# A lower bound for every wave function made of electron pairs in fixed orbitals: 4 electrons in 7 orbitals of vinyllithium with its Li–C2–C3–H5 dihedral at 20°

Vinyllithium (C₂H₃Li, SMILES [Li]C=C, with its heavy atoms numbered from the left), turned about its C2–C3 bond so that the dihedral Li–C2–C3–H5 is 20° (from 0°). Bond lengths in Å: Li–C2 1.88; C2–C3 1.33. We keep 4 electrons in 7 localized RHF/6-31G orbitals, and freeze the other 14. Filled in the mean field: 1 = σ(Li–C2), 2 = π(C2–C3). Empty: 3 = sp(Li), 4 = p(Li), 5 = p′(Li), 6 = σ*(Li–C2), 7 = π*(C2–C3). Only h_pp and the Coulomb and exchange integrals are kept, as no others matter below.

H = Σ h_pq E_pq + ½ Σ (pq|rs) (E_pq E_rs − δ_qr E_ps), where E_pq = a†_p↑ a_q↑ + a†_p↓ a_q↓. It is defined by these rounded integrals, in units of 5 millihartree, with h_pq = h_qp and (pq|rs) = (qp|rs) = (rs|pq). Any others are zero.
h11 = −328, h22 = −286, h33 = −124, h44 = −137, h55 = −133, h66 = −163, h77 = −250
(11|11) = 115, (11|22) = 71, (11|33) = 36, (11|44) = 43, (11|55) = 42, (11|66) = 67, (11|77) = 85, (22|22) = 85, (22|33) = 29, (22|44) = 37, (22|55) = 37, (22|66) = 50, (22|77) = 89, (33|33) = 54, (33|44) = 41, (33|55) = 41, (33|66) = 34, (33|77) = 30, (44|44) = 43, (44|55) = 38, (44|66) = 39, (44|77) = 38, (55|55) = 43, (55|66) = 38, (55|77) = 38, (66|66) = 50, (66|77) = 55, (77|77) = 101
(12|12) = 4, (14|14) = 1, (15|15) = 1, (16|16) = 12, (17|17) = 8, (24|24) = 3, (25|25) = 1, (26|26) = 2, (27|27) = 26, (34|34) = 6, (35|35) = 6, (36|36) = 1, (45|45) = 2, (46|46) = 5, (47|47) = 2, (56|56) = 4, (57|57) = 1, (67|67) = 2

Proved bounds are rounded outwards, the gaps between them come from the printed numbers, and a number after “at most” is rounded up. Means, estimates and other approximate numbers below are rounded one at a time, so a list of them can miss its exact total in the last digit, and one that shows as zero may just be small.

Let E be the lowest energy of 4 electrons among states in which each of these orbitals is either empty or doubly occupied (seniority zero). They include perfect pairing, the antisymmetrized geminal power and pair coupled cluster in these orbitals, so a lower bound on E limits the expectation value of H in any of those wave functions.

## Pairs as hard-core bosons

Let b_p = a_p↓ a_p↑ and N_p = b_p†b_p, which is 0 or 1. The b of different orbitals commute, and b_p b_p† = 1 − N_p. On these states
H = Σ_p (2 h_pp + (pp|pp)) N_p + Σ_{p<q} (4 (pp|qq) − 2 K_pq) N_p N_q + Σ_{p<q} K_pq (b_p†b_q + b_q†b_p),
with K_pq = (pq|pq). Count departures from the mean-field state Φ by x_i = 1 − N_i for its filled orbitals and x_a = N_a for its empty ones. Then the first two sums are
D = −752 + 265 x1 + 211 x2 + 66 x3 + 81 x4 + 89 x5 + 164 x6 + 229 x7 + 276 x1x2 − 144 x1x3 − 170 x1x4 − 166 x1x5 − 244 x1x6 − 324 x1x7 − 116 x2x3 − 142 x2x4 − 146 x2x5 − 196 x2x6 − 304 x2x7 + 152 x3x4 + 152 x3x5 + 134 x3x6 + 120 x3x7 + 148 x4x5 + 146 x4x6 + 148 x4x7 + 144 x5x6 + 150 x5x7 + 216 x6x7

## A trial state

Moving a pair from i to a raises D by some Δ. If that were the only excitation, it would have the amplitude −t, with t = K/(Δ/2 + √(Δ²/4 + K²)), and would lower the energy by K t. These are the main ones.

| i → a | K | Δ | t | K t |
| --- | --- | --- | --- | --- |
| 1 → 4 | 1 | 176 | 0.006 | 0.01 |
| 1 → 5 | 1 | 188 | 0.005 | 0.01 |
| 1 → 6 | 12 | 185 | 0.065 | 0.78 |
| 1 → 7 | 8 | 170 | 0.047 | 0.38 |
| 2 → 4 | 3 | 150 | 0.020 | 0.06 |
| 2 → 5 | 1 | 154 | 0.006 | 0.01 |
| 2 → 6 | 2 | 179 | 0.011 | 0.02 |
| 2 → 7 | 26 | 136 | 0.1847 | 4.80 |

Tuning the amplitudes numerically for the lowest energy gives
ψ = exp(−0.06 b6†b1 − 0.04 b7†b1 − 0.02 b4†b2 − 0.01 b6†b2 − 0.18 b7†b2) Φ.
Summing exactly over its 9 configurations gives ⟨x⟩ ≈ (0.005, 0.032, 0.000, 0.000, 0.000, 0.004, 0.033). D has the mean −746.74 and the hops −11.16, both rounded up, so E ≤ −757.90.

## A nearly linear bound on D

The squares will need a positive multiple of each x, so first get rid of most of D's products. They are large, but they are nearly those of the square of the total charge. With y_i = −x_i and y_a = x_a, the sum Σ y is zero, so we may subtract (Σ λ_p y_p)(Σ y). That takes λ_p + λ_q from the coefficient of each y_p y_q, and λ_p from that of x_p, as x² = x. If every y_p y_q had the same coefficient, taking each λ to be half of it would remove them all. In general we tune the λ numerically for the best final bound, together with the bounds on the products that remain. That tuning allows the square of any combination of the b, or of the b†, and not only the simpler squares in the next section. Tuning the λ, with general squares and nothing rounded, reaches a lower bound of about −758.11 (computed, not proved). With
λ = (152, 124, −8, 18, 14, 72, 144),
D = −752 + 113 x1 + 87 x2 + 74 x3 + 63 x4 + 75 x5 + 92 x6 + 85 x7 − 20 x1x6 − 28 x1x7 − 8 x2x5 − 36 x2x7 + 142 x3x4 + 146 x3x5 + 70 x3x6 − 16 x3x7 + 116 x4x5 + 56 x4x6 − 14 x4x7 + 58 x5x6 − 8 x5x7
Drop the positive products. Bound each negative one by its own x, using x_p (1 − x_q) ≥ 0:
−20 x1x6 ≥ −20 x6, −28 x1x7 ≥ −28 x1, −8 x2x5 ≥ −8 x5, −36 x2x7 ≥ −36 x2, −16 x3x7 ≥ −16 x3, −14 x4x7 ≥ −14 x4, −8 x5x7 ≥ −8 x5
That leaves
D ≥ −752 + 85 x1 + 51 x2 + 58 x3 + 49 x4 + 59 x5 + 72 x6 + 85 x7

## Squares that vanish to first order

To first order in its amplitudes, a state like ψ is annihilated by B_i = b_i† + Σ_a t_ia b_a† and by B_a = b_a + Σ_i t_ia b_i. Subtract Σ z_p B_p†B_p from H. That removes the hop between i and a exactly if t_ia = K_ia/(z_i + z_a). The squares of the B also contain z_p x_p + r_p (1 − x_p), where r_p = Σ_q z_q t_pq², which we round up, and the r are what lowers the bound. A hop c between two filled or two empty orbitals becomes a square when |c| (x_p + x_q) is added, so that is taken from the x too. The z should be as large as all this allows. Subtracting μ Σ y trades the filled orbitals' coefficients against the empty ones'. The numerically tuned value μ = −8 leaves room for
z = (74.6, 43.4, 52.9, 42.4, 54.1, 69, 90.6)
B1 = b1† + (1/117) b4† + (1/128.7) b5† + (12/143.6) b6† + (8/165.2) b7†
B2 = b2† + (3/85.8) b4† + (1/97.5) b5† + (2/112.4) b6† + (26/134) b7†
B3 = b3
B4 = b4 + (1/117) b1 + (3/85.8) b2
B5 = b5 + (1/128.7) b1 + (1/97.5) b2
B6 = b6 + (12/143.6) b1 + (2/112.4) b2
B7 = b7 + (8/165.2) b1 + (26/134) b2

The squares' cross terms also change the hops between two filled or two empty orbitals, to c = K_pq − Σ_s z_s t_ps t_qs. The table below adds up their unrounded sizes for each orbital, and rounds up. The c are about
3.03 for 1–2, 6.00 for 3–4, 6.00 for 3–5, 1.00 for 3–6, 0.00 for 3–7, 1.98 for 4–5, 4.92 for 4–6, 1.67 for 4–7, 3.94 for 5–6, 0.89 for 5–7, 1.55 for 6–7

| orbital | coefficient of x, with μ | z | r | sizes of its leftover hops | what is left |
| --- | --- | --- | --- | --- | --- |
| 1 | 77 | 74.6 | 0.701 | 3.03 | 0.071 |
| 2 | 43 | 43.4 | 3.491 | 3.03 | 0.061 |
| 3 | 66 | 52.9 | 0 | 13 | 0.1 |
| 4 | 57 | 42.4 | 0.059 | 14.58 | 0.079 |
| 5 | 67 | 54.1 | 0.01 | 12.81 | 0.1 |
| 6 | 80 | 69 | 0.535 | 11.42 | 0.115 |
| 7 | 93 | 90.6 | 1.809 | 4.11 | 0.099 |

No leftover is negative. Hence E ≥ −752 − 0.701 − 3.491 − 0.059 − 0.01 − 0.535 − 1.809 = −758.605.

The lower bound is at most 0.71 below the upper bound. Evaluating each nonnegative part in ψ shows where that slack lies.

| part | slack |
| --- | --- |
| the squares for the filled orbitals | 0.09 |
| the squares for the empty orbitals | 0.11 |
| the squares for the leftover hops | 0.37 |
| the products that were dropped or bounded | 0.12 |
| the leftover terms in x, and rounding | 0.01 |
| rounding of the total and of the rows above | 0.01 |

## Putting the other hops to work

A hop K between two filled or two empty orbitals was paid for by the plain square of b_p + b_q or its adjoint, which doesn't vanish on ψ. Use the square of B_p + B_q instead. It pays for part of the main hops as well, and should win back up to about K Σ_s (t_ps + t_qs)².

| hop | K | estimated gain |
| --- | --- | --- |
| 1–2 | 4 | 0.29 |
| 3–4 | 6 | 0.01 |
| 3–5 | 6 | 0.00 |
| 3–6 | 1 | 0.01 |
| 4–5 | 2 | 0.00 |
| 4–6 | 5 | 0.06 |
| 4–7 | 2 | 0.11 |
| 5–6 | 4 | 0.04 |
| 5–7 | 1 | 0.04 |
| 6–7 | 2 | 0.12 |

Do this for 1–2, 4–6, 4–7, 5–6, 5–7 and 6–7, and skip any hop whose estimate is under 5% of the largest. So subtract Σ Z_pq B_p†B_q, where the matrix Z has z on its diagonal and these K off it, and is positive definite. The amplitudes must now solve Σ_j Z_ij t_ja + Σ_b t_ib Z_ba = K_ia, and r_p = Σ t_pq Z_qs t_sp. With μ = −3, take
z = (81.7, 50.2, 47.9, 43.7, 53.8, 73.9, 89.1)
B1 = b1† + 0.0034 b4† + 0.0046 b5† + 0.0761 b6† + 0.0416 b7†
B2 = b2† + 0.0274 b4† + 0.0073 b5† + 0.0093 b6† + 0.1849 b7†
B3 = b3
B4 = b4 + 0.0034 b1 + 0.0274 b2
B5 = b5 + 0.0046 b1 + 0.0073 b2
B6 = b6 + 0.0761 b1 + 0.0093 b2
B7 = b7 + 0.0416 b1 + 0.1849 b2

The squares' cross terms also change the hops between two filled or two empty orbitals, to c = K_pq − Z_pq − Σ t_ps Z_su t_uq. The table below adds up their unrounded sizes for each orbital, and rounds up. The c are about
−0.79 for 1–2, 6.00 for 3–4, 6.00 for 3–5, 1.00 for 3–6, 0.00 for 3–7, 1.99 for 4–5, −0.04 for 4–6, −0.27 for 4–7, −0.03 for 5–6, −0.09 for 5–7, −0.40 for 6–7

| orbital | coefficient of x, with μ | z | r | sizes of its leftover hops | what is left |
| --- | --- | --- | --- | --- | --- |
| 1 | 82 | 81.7 | 0.603 | 0.8 | 0.103 |
| 2 | 48 | 50.2 | 3.122 | 0.8 | 0.122 |
| 3 | 61 | 47.9 | 0 | 13 | 0.1 |
| 4 | 52 | 43.7 | 0.04 | 8.31 | 0.03 |
| 5 | 62 | 53.8 | 0.005 | 8.12 | 0.085 |
| 6 | 75 | 73.9 | 0.484 | 1.48 | 0.104 |
| 7 | 88 | 89.1 | 1.92 | 0.77 | 0.05 |

No leftover is negative. Rounding the amplitudes leaves hops between filled and empty orbitals whose sizes add up to at most 0.026. Hence E ≥ −752 − 0.603 − 3.122 − 0.04 − 0.005 − 0.484 − 1.92 − 0.026 = −758.2.

The lower bound is at most 0.30 below the upper bound. Evaluating each nonnegative part in ψ shows where that slack lies.

| part | slack |
| --- | --- |
| the squares for the filled orbitals | 0.04 |
| the squares for the empty orbitals | 0.05 |
| the squares for the leftover hops | 0.05 |
| the products that were dropped or bounded | 0.12 |
| the leftover terms in x, and rounding | 0.04 |

## Testing a natural-orbital functional

Piris's functional PNOF7 prescribes the means of x_p x_q and b_p†b_q directly, without a wave function. Pair the orbitals as 1–6 and 2–7, and let φ_p = √(⟨x_p⟩(1 − ⟨x_p⟩)). The two orbitals of a pair are excited together, with ⟨b_i†b_a⟩ = −φ_i. Orbitals of different pairs are excited independently, and yet have ⟨b_p†b_q⟩ = −φ_p φ_q. With ⟨x⟩ = 0.007 and 0.036 for the pairs, which is near its minimum, and 0 for any other orbital, its energy is about −758.00. That is above the proved bound, so this test doesn't rule these means out.

## Result

So −758.20 ≤ E ≤ −757.90 is proved for this Hamiltonian. The window is 0.30 wide (about 1.5 millihartree), against the 5.9 by which the upper bound lies below the mean-field determinant. Diagonalizing in floating point gives E ≈ −757.92, which isn't part of the proof.

# The same method for 8 electrons in 8 orbitals of the molecule OB=CS

The molecule CH₃BOS (SMILES OB=CS). Bond lengths in Å: B–C 1.40; C–S 1.80. We keep 8 electrons in 8 localized RHF/6-31G* orbitals, and freeze the other 30. Filled in the mean field: 1 = σ(B–C), 2 = σ(C–S), 3 = p(S), 4 = π(B–C). Empty: 5 = p(B), 6 = π*(B–C), 7 = σ*(C–S), 8 = σ*(B–C). Only h_pp and the Coulomb and exchange integrals are kept, as no others matter below.

H = Σ h_pq E_pq + ½ Σ (pq|rs) (E_pq E_rs − δ_qr E_ps), where E_pq = a†_p↑ a_q↑ + a†_p↓ a_q↓. It is defined by these rounded integrals, in units of 5 millihartree, with h_pq = h_qp and (pq|rs) = (qp|rs) = (rs|pq). Any others are zero.
h11 = −718, h22 = −705, h33 = −495, h44 = −582, h55 = −427, h66 = −472, h77 = −550, h88 = −463
(11|11) = 139, (11|22) = 77, (11|33) = 45, (11|44) = 98, (11|55) = 86, (11|66) = 92, (11|77) = 78, (11|88) = 126, (22|22) = 122, (22|33) = 77, (22|44) = 76, (22|55) = 53, (22|66) = 65, (22|77) = 106, (22|88) = 78, (33|33) = 92, (33|44) = 46, (33|55) = 38, (33|66) = 41, (33|77) = 74, (33|88) = 45, (44|44) = 90, (44|55) = 68, (44|66) = 82, (44|77) = 75, (44|88) = 95, (55|55) = 96, (55|66) = 80, (55|77) = 51, (55|88) = 85, (66|66) = 88, (66|77) = 65, (66|88) = 93, (77|77) = 103, (77|88) = 80, (88|88) = 124
(12|12) = 3, (14|14) = 14, (15|15) = 7, (16|16) = 5, (17|17) = 4, (18|18) = 25, (23|23) = 5, (24|24) = 4, (25|25) = 3, (26|26) = 3, (27|27) = 25, (28|28) = 3, (35|35) = 1, (37|37) = 4, (45|45) = 2, (46|46) = 21, (47|47) = 3, (48|48) = 5, (56|56) = 3, (57|57) = 1, (58|58) = 6, (67|67) = 3, (68|68) = 8, (78|78) = 4

Let E be the lowest energy of 8 electrons among states in which each of these orbitals is either empty or doubly occupied (seniority zero).

## Pairs as hard-core bosons

On these states
H = Σ_p (2 h_pp + (pp|pp)) N_p + Σ_{p<q} (4 (pp|qq) − 2 K_pq) N_p N_q + Σ_{p<q} K_pq (b_p†b_q + b_q†b_p),
with K_pq = (pq|pq). Count departures from the mean-field state Φ by x_i = 1 − N_i for its filled orbitals and x_a = N_a for its empty ones. Then the first two sums are
D = −2933 + 451 x1 + 392 x2 + 236 x3 + 230 x4 + 196 x5 + 206 x6 + 263 x7 + 508 x8 + 302 x1x2 + 180 x1x3 + 364 x1x4 − 330 x1x5 − 358 x1x6 − 304 x1x7 − 454 x1x8 + 298 x2x3 + 296 x2x4 − 206 x2x5 − 254 x2x6 − 374 x2x7 − 306 x2x8 + 184 x3x4 − 150 x3x5 − 164 x3x6 − 288 x3x7 − 180 x3x8 − 268 x4x5 − 286 x4x6 − 294 x4x7 − 370 x4x8 + 314 x5x6 + 202 x5x7 + 328 x5x8 + 254 x6x7 + 356 x6x8 + 312 x7x8

## A trial state

Of the 14 excitations with a nonzero K, we keep only the ten with the largest t.

| i → a | K | Δ | t | K t |
| --- | --- | --- | --- | --- |
| 1 → 5 | 7 | 317 | 0.022 | 0.15 |
| 1 → 6 | 5 | 299 | 0.0167 | 0.08 |
| 1 → 7 | 4 | 410 | 0.010 | 0.04 |
| 1 → 8 | 25 | 505 | 0.049 | 1.23 |
| 2 → 7 | 25 | 281 | 0.0883 | 2.21 |
| 3 → 7 | 4 | 211 | 0.019 | 0.08 |
| 4 → 5 | 2 | 158 | 0.013 | 0.03 |
| 4 → 6 | 21 | 150 | 0.137 | 2.88 |
| 4 → 7 | 3 | 199 | 0.015 | 0.05 |
| 4 → 8 | 5 | 368 | 0.014 | 0.07 |

Tuning the amplitudes numerically for the lowest energy gives
ψ = exp(−0.02 b5†b1 − 0.01 b6†b1 − 0.01 b7†b1 − 0.05 b8†b1 − 0.09 b7†b2 − 0.02 b7†b3 − 0.01 b5†b4 − 0.14 b6†b4 − 0.01 b7†b4 − 0.01 b8†b4) Φ.
Summing exactly over its 35 configurations gives ⟨x⟩ ≈ (0.003, 0.008, 0.000, 0.020, 0.000, 0.019, 0.009, 0.003). D has the mean −2926.25 and the hops −13.37, both rounded up, so E ≤ −2939.62.

## A nearly linear bound on D

With y_i = −x_i and y_a = x_a, the sum Σ y is zero, so we may subtract (Σ λ_p y_p)(Σ y). Tuning the λ, with general squares and nothing rounded, reaches a lower bound of about −2939.93 (computed, not proved). With
λ = (187, 116, 26, 177, 113, 138, 117, 195),
D = −2933 + 264 x1 + 276 x2 + 210 x3 + 53 x4 + 83 x5 + 68 x6 + 146 x7 + 313 x8 − x1x2 − 33 x1x3 − 30 x1x5 − 33 x1x6 − 72 x1x8 + 156 x2x3 + 3 x2x4 + 23 x2x5 − 141 x2x7 + 5 x2x8 − 19 x3x4 − 11 x3x5 − 145 x3x7 + 41 x3x8 + 22 x4x5 + 29 x4x6 + 2 x4x8 + 63 x5x6 − 28 x5x7 + 20 x5x8 − x6x7 + 23 x6x8
Keep each positive product k_ia x_i x_a whose filled and empty orbitals are joined by a hop, and drop the other positive products. Bound each negative one by its own x, using x_p (1 − x_q) ≥ 0:
−x1x2 ≥ −x1, −33 x1x3 ≥ −33 x3, −30 x1x5 ≥ −30 x5, −33 x1x6 ≥ −33 x1, −72 x1x8 ≥ −72 x8, −141 x2x7 ≥ −141 x2, −19 x3x4 ≥ −19 x3, −11 x3x5 ≥ −11 x3, −145 x3x7 ≥ −145 x3, −28 x5x7 ≥ −28 x5, −x6x7 ≥ −x7
That leaves
D ≥ −2933 + 230 x1 + 135 x2 + 2 x3 + 53 x4 + 25 x5 + 68 x6 + 145 x7 + 241 x8 + 23 x2x5 + 5 x2x8 + 22 x4x5 + 29 x4x6 + 2 x4x8

## Squares that vanish to first order

Subtract Σ z_p B_p†B_p from H. Subtract the square of b_i†b_a + t_ia too, with the weight k_ia, which uses up a kept product and costs k_ia t_ia². That removes the hop between i and a exactly if t_ia = K_ia/(z_i + z_a + k_ia). The numerically tuned value μ = 10 leaves room for
z = (224.3, 135.1, 7.3, 47.1, 6.4, 46.6, 129.2, 214.8)
B1 = b1† + (7/230.7) b5† + (5/270.9) b6† + (4/353.5) b7† + (25/439.1) b8†
B2 = b2† + (3/164.5) b5† + (3/181.7) b6† + (25/264.3) b7† + (3/354.9) b8†
B3 = b3† + (1/13.7) b5† + (4/136.5) b7†
B4 = b4† + (2/75.5) b5† + (21/122.7) b6† + (3/176.3) b7† + (5/263.9) b8†
B5 = b5 + (7/230.7) b1 + (3/164.5) b2 + (1/13.7) b3 + (2/75.5) b4
B6 = b6 + (5/270.9) b1 + (3/181.7) b2 + (21/122.7) b4
B7 = b7 + (4/353.5) b1 + (25/264.3) b2 + (4/136.5) b3 + (3/176.3) b4
B8 = b8 + (25/439.1) b1 + (3/354.9) b2 + (5/263.9) b4

The squares' cross terms also change the hops between two filled or two empty orbitals, to c = K_pq − Σ_s z_s t_ps t_qs. The table below adds up their unrounded sizes for each orbital, and rounds up. The c are about
2.74 for 1–2, −0.06 for 1–3, 13.59 for 1–4, 4.63 for 2–3, 3.62 for 2–4, −0.08 for 3–4, 2.62 for 5–6, 0.65 for 5–7, 5.57 for 5–8, 2.60 for 6–7, 7.59 for 6–8, 3.73 for 7–8

| orbital | coefficient of x, with μ | z | r | sizes of its leftover hops | what is left |
| --- | --- | --- | --- | --- | --- |
| 1 | 240 | 224.3 | 0.735 | 16.39 | 0.045 |
| 2 | 145 | 135.1 | 1.187 | 11 | 0.087 |
| 3 | 12 | 7.3 | 0.146 | 4.77 | 0.076 |
| 4 | 63 | 47.1 | 1.485 | 17.3 | 0.085 |
| 5 | 15 | 6.4 | 0.324 | 8.85 | 0.074 |
| 6 | 58 | 46.6 | 1.493 | 12.82 | 0.073 |
| 7 | 135 | 129.2 | 1.258 | 7 | 0.058 |
| 8 | 231 | 214.8 | 0.754 | 16.9 | 0.054 |

No leftover is negative. The terms k t² add up to at most 0.874. Hence E ≥ −2933 − 0.735 − 1.187 − 0.146 − 1.485 − 0.324 − 1.493 − 1.258 − 0.754 − 0.874 = −2941.256.

The lower bound is at most 1.64 below the upper bound.

| part | slack |
| --- | --- |
| the squares for the filled orbitals | 0.25 |
| the squares for the empty orbitals | 0.17 |
| the squares for the leftover hops | 0.98 |
| the squares of the b_i†b_a + t | 0.06 |
| the products that were dropped or bounded | 0.16 |
| the leftover terms in x, and rounding | 0.01 |
| rounding of the total and of the rows above | 0.01 |

## Putting the other hops to work

A hop K between two filled or two empty orbitals was paid for by the plain square of b_p + b_q or its adjoint, which doesn't vanish on ψ. Use the square of B_p + B_q instead.

| hop | K | estimated gain |
| --- | --- | --- |
| 1–2 | 3 | 0.06 |
| 1–4 | 14 | 0.64 |
| 2–3 | 5 | 0.12 |
| 2–4 | 4 | 0.20 |
| 5–6 | 3 | 0.14 |
| 5–7 | 1 | 0.03 |
| 5–8 | 6 | 0.09 |
| 6–7 | 3 | 0.15 |
| 6–8 | 8 | 0.34 |
| 7–8 | 4 | 0.07 |

Do this for 1–2, 1–4, 2–3, 2–4, 5–6, 5–8, 6–7, 6–8 and 7–8, and skip any hop whose estimate is under 5% of the largest. So subtract Σ Z_pq B_p†B_q, where the matrix Z has z on its diagonal and these K off it, and is positive definite. The amplitudes must now solve Σ_j Z_ij t_ja + Σ_b t_ib Z_ba + k_ia t_ia = K_ia, and r_p = Σ t_pq Z_qs t_sp. With μ = 12, take
z = (242, 147.2, 13.6, 65.5, 11.8, 56.4, 132.9, 228.7)
B1 = b1† + 0.0255 b5† + 0.0085 b6† + 0.0089 b7† + 0.0522 b8†
B2 = b2† + 0.0144 b5† + 0.0102 b6† + 0.0884 b7† + 0.006 b8†
B3 = b3† + 0.0372 b5† − 0.0032 b6† + 0.0244 b7† − 0.0013 b8†
B4 = b4† + 0.0112 b5† + 0.1371 b6† + 0.0104 b7† + 0.0103 b8†
B5 = b5 + 0.0255 b1 + 0.0144 b2 + 0.0372 b3 + 0.0112 b4
B6 = b6 + 0.0085 b1 + 0.0102 b2 − 0.0032 b3 + 0.1371 b4
B7 = b7 + 0.0089 b1 + 0.0884 b2 + 0.0244 b3 + 0.0104 b4
B8 = b8 + 0.0522 b1 + 0.006 b2 − 0.0013 b3 + 0.0103 b4

The squares' cross terms also change the hops between two filled or two empty orbitals, to c = K_pq − Z_pq − Σ t_ps Z_su t_uq. The table below adds up their unrounded sizes for each orbital, and rounds up. The c are about
−0.22 for 1–2, −0.04 for 1–3, −0.28 for 1–4, −0.29 for 2–3, −0.27 for 2–4, −0.04 for 3–4, −0.23 for 5–6, 0.70 for 5–7, −0.36 for 5–8, −0.31 for 6–7, −0.32 for 6–8, −0.22 for 7–8

| orbital | coefficient of x, with μ | z | r | sizes of its leftover hops | what is left |
| --- | --- | --- | --- | --- | --- |
| 1 | 242 | 242 | 0.674 | 0.55 | 0.124 |
| 2 | 147 | 147.2 | 1.068 | 0.79 | 0.078 |
| 3 | 14 | 13.6 | 0.095 | 0.37 | 0.125 |
| 4 | 65 | 65.5 | 1.143 | 0.6 | 0.043 |
| 5 | 13 | 11.8 | 0.232 | 1.3 | 0.132 |
| 6 | 56 | 56.4 | 1.309 | 0.87 | 0.039 |
| 7 | 133 | 132.9 | 1.221 | 1.24 | 0.081 |
| 8 | 229 | 228.7 | 0.69 | 0.9 | 0.09 |

No leftover is negative. Rounding the amplitudes leaves hops between filled and empty orbitals whose sizes add up to at most 0.105. The terms k t² add up to at most 0.554. Hence E ≥ −2933 − 0.674 − 1.068 − 0.095 − 1.143 − 0.232 − 1.309 − 1.221 − 0.69 − 0.105 − 0.554 = −2940.091.

The lower bound is at most 0.48 below the upper bound.

| part | slack |
| --- | --- |
| the squares for the filled orbitals | 0.09 |
| the squares for the empty orbitals | 0.04 |
| the squares for the leftover hops | 0.04 |
| the squares of the b_i†b_a + t | 0.02 |
| the products that were dropped or bounded | 0.16 |
| the leftover terms in x, and rounding | 0.11 |
| rounding of the total and of the rows above | 0.02 |

## Testing a natural-orbital functional

Piris's functional PNOF7 prescribes the means of x_p x_q and b_p†b_q directly, without a wave function. Pair the orbitals as 2–7 and 4–6, and let φ_p = √(⟨x_p⟩(1 − ⟨x_p⟩)). With ⟨x⟩ = 0.009 and 0.021 for the pairs, which is near its minimum, and 0 for any other orbital, its energy is about −2938.42. That is above the proved bound, so this test doesn't rule these means out. We paired only orbitals whose t in the first table is over 0.05, and more pairs could lower that energy.

## Result

So, rounding outwards, −2940.10 ≤ E ≤ −2939.62 is proved for this Hamiltonian. The window is 0.48 wide (about 2.4 millihartree), against the 6.62 by which the upper bound lies below the mean-field determinant. Diagonalizing in floating point gives E ≈ −2939.68, which isn't part of the proof.